Handy–Bessis bounds for the potential 1/r⁶ + 0.25r² (three dimensions, ℓ = 0)

A particle in three dimensions has H = ½p² + V(r), with V = 1/r⁶ + 0.25r² and ħ = m = 1. Its angular momentum is ℓ = 0. Bound the lowest level of this sector, E₀.

Bounds, including derived ones, are rounded outwards (lower ones down, upper ones up). Widths come from the printed numbers.

The reduced radial function u obeys −0.5u″ + Uu = Eu, with U = V, and vanishes at the origin faster than any power. The lowest state has no node, so μₜ = ∫rᵗu dr are the moments of a positive measure. For a test function h, (H − E)h = R with
  R = −0.5h″ + (0.25r² + r⁻⁶ − E)h.
At E = E₀, ∫Ru dr = 0. Taking h = rᵗ for any integer t gives
  0.25μₜ₊₂ − Eμₜ − 0.5t(t − 1)μₜ₋₂ + μₜ₋₆ = 0
With μ₀ = 1, in terms of E, μ₁, μ₋₁, μ₂, μ₋₂, μ₃, μ₋₃ and μ₋₄,
  μ₋₆ = E − 0.25μ₂
  μ₋₇ = −0.25μ₁ + Eμ₋₁ + μ₋₃
  μ₋₅ = Eμ₁ − 0.25μ₃
  μ₋₈ = −0.25 + Eμ₋₂ + 3μ₋₄

Their Hankel matrix must be positive, also when weighted by r. Where that fails, some h has R > 0, which the integral above forbids at E₀. At E = 1.3,
  h = r³ − 8r² + 20r − 13.6 + 3r⁻¹
  h″ = 6r − 16 + 6r⁻³
  R = 0.25r⁵ − 2r⁴ + 3.7r³ + 7r² − 28.25r + 25.68 − 3.9r⁻¹ − 2r⁻³ − 8r⁻⁴ + 20r⁻⁵ − 13.6r⁻⁶ + 3r⁻⁷
R is positive for r > 0, with minimum 0.13 at r ≈ 1.59. As h > 0 too, the local energy E + R/h exceeds E, and E₀ > 1.3 (Barta).
At E = 1.9,
  h = r⁴ − 14r³ + 73r² − 170r + 172.2 − 79r⁻¹ + 14r⁻²
  h″ = 12r² − 84r + 146 − 158r⁻³ + 84r⁻⁴
  R = 0.25r⁶ − 3.5r⁵ + 16.35r⁴ − 15.9r³ − 101.65r² + 345.25r − 396.68 + 150.1r⁻¹ − 25.6r⁻² + 65r⁻³ + 31r⁻⁴ − 170r⁻⁵ + 172.2r⁻⁶ − 79r⁻⁷ + 14r⁻⁸
R is positive for r > 0, with minimum 0.078 at r ≈ 1.26. Here h changes sign at r ≈ 0.716 and 3.54. Kept only where h < 0, so that hR < 0, the test function is a trial state of energy below E, so E₀ < 1.9.
The table has the best bounds found as more moments are used, each with an exactly checked h. Diagonalization guides the search for E. The interval's width is relative to the first excitation energy in this sector, E₁ − E₀ ≈ 1.61.

moments | matrix size | E₀ | width | seconds
r⁻⁵ to r³ | 5 | ≥ 0.61 | — | 0.04
r⁻⁶ to r⁴ | 6 | ≥ 0.61 | — | 0.04
r⁻⁷ to r⁵ | 7 | ≥ 1.42 | — | 0.05
r⁻⁸ to r⁶ | 8 | [1.42, 1.82] | 0.25 | 0.06
r⁻⁹ to r⁷ | 9 | [1.57, 1.78] | 0.13 | 0.07
r⁻¹¹ to r⁹ | 11 | [1.628, 1.6521] | 0.015 | 0.1
r⁻¹³ to r¹¹ | 13 | [1.6462, 1.6488] | 0.0016 | 0.1
r⁻¹⁵ to r¹³ | 15 | [1.647493, 1.64778] | 1.8×10⁻⁴ | 0.2
r⁻¹⁷ to r¹⁵ | 17 | [1.647519, 1.647552] | 2.0×10⁻⁵ | 0.3
r⁻²¹ to r¹⁹ | 21 | [1.64753746, 1.64753785] | 2.4×10⁻⁷ | 0.7

With moments from r⁻¹¹ to r⁹: without the matrix weighted by r, only E₀ ≥ 1.07 is found.

E₀ is concave in the coefficient of r⁻⁶ in V, with slope ⟨r⁻⁶⟩. The same method gives E₀ ≥ 1.6398188 at 0.95 and E₀ ≥ 1.6549742 at 1.05. The chords to E₀ ≤ 1.64753785 at 1 put ⟨r⁻⁶⟩ in [0.1487, 0.1544], and diagonalization gives 0.1515.

Let E* be the lowest level for ℓ = 1. With test functions h,
  R = −0.5h″ + (0.25r² + r⁻² + r⁻⁶ − E)h
  0.25μₜ₊₂ − Eμₜ − 0.5(t + 1)(t − 2)μₜ₋₂ + μₜ₋₆ = 0
  μ₋₆ = E − 0.25μ₂ − μ₋₂
  μ₋₇ = −0.25μ₁ + Eμ₋₁
  μ₋₅ = Eμ₁ − μ₋₁ − 0.25μ₃
At E = 1.6,
  h = r³ − 10r² + 30r − 23.4 + 6r⁻¹
  h″ = 6r − 20 + 12r⁻³
  R = 0.25r⁵ − 2.5r⁴ + 5.9r³ + 10.15r² − 48.5r + 37.44 + 20.4r⁻¹ − 23.4r⁻² + r⁻³ − 10r⁻⁴ + 30r⁻⁵ − 23.4r⁻⁶ + 6r⁻⁷
R is positive for r > 0, with minimum 0.18 at r ≈ 1.70. Also h > 0, so E* > 1.6.
At E = 2.4,
  h = r⁴ − 16r³ + 93r² − 233r + 242 − 112r⁻¹ + 20r⁻²
  h″ = 12r² − 96r + 186 − 224r⁻³ + 120r⁻⁴
  R = 0.25r⁶ − 4r⁵ + 20.85r⁴ − 19.85r³ − 167.7r² + 563.2r − 575.8 + 35.8r⁻¹ + 195r⁻² − 16r⁻³ + 53r⁻⁴ − 233r⁻⁵ + 242r⁻⁶ − 112r⁻⁷ + 20r⁻⁸
R is positive for r > 0, with minimum 0.48 at r ≈ 1.14. Here h changes sign at r ≈ 0.703 and 3.56, so E* < 2.4.
Moments from r⁻²¹ to r¹⁹ put E* in [1.98253669, 1.9825374], and E* − E₀ in [0.33499884, 0.33499994].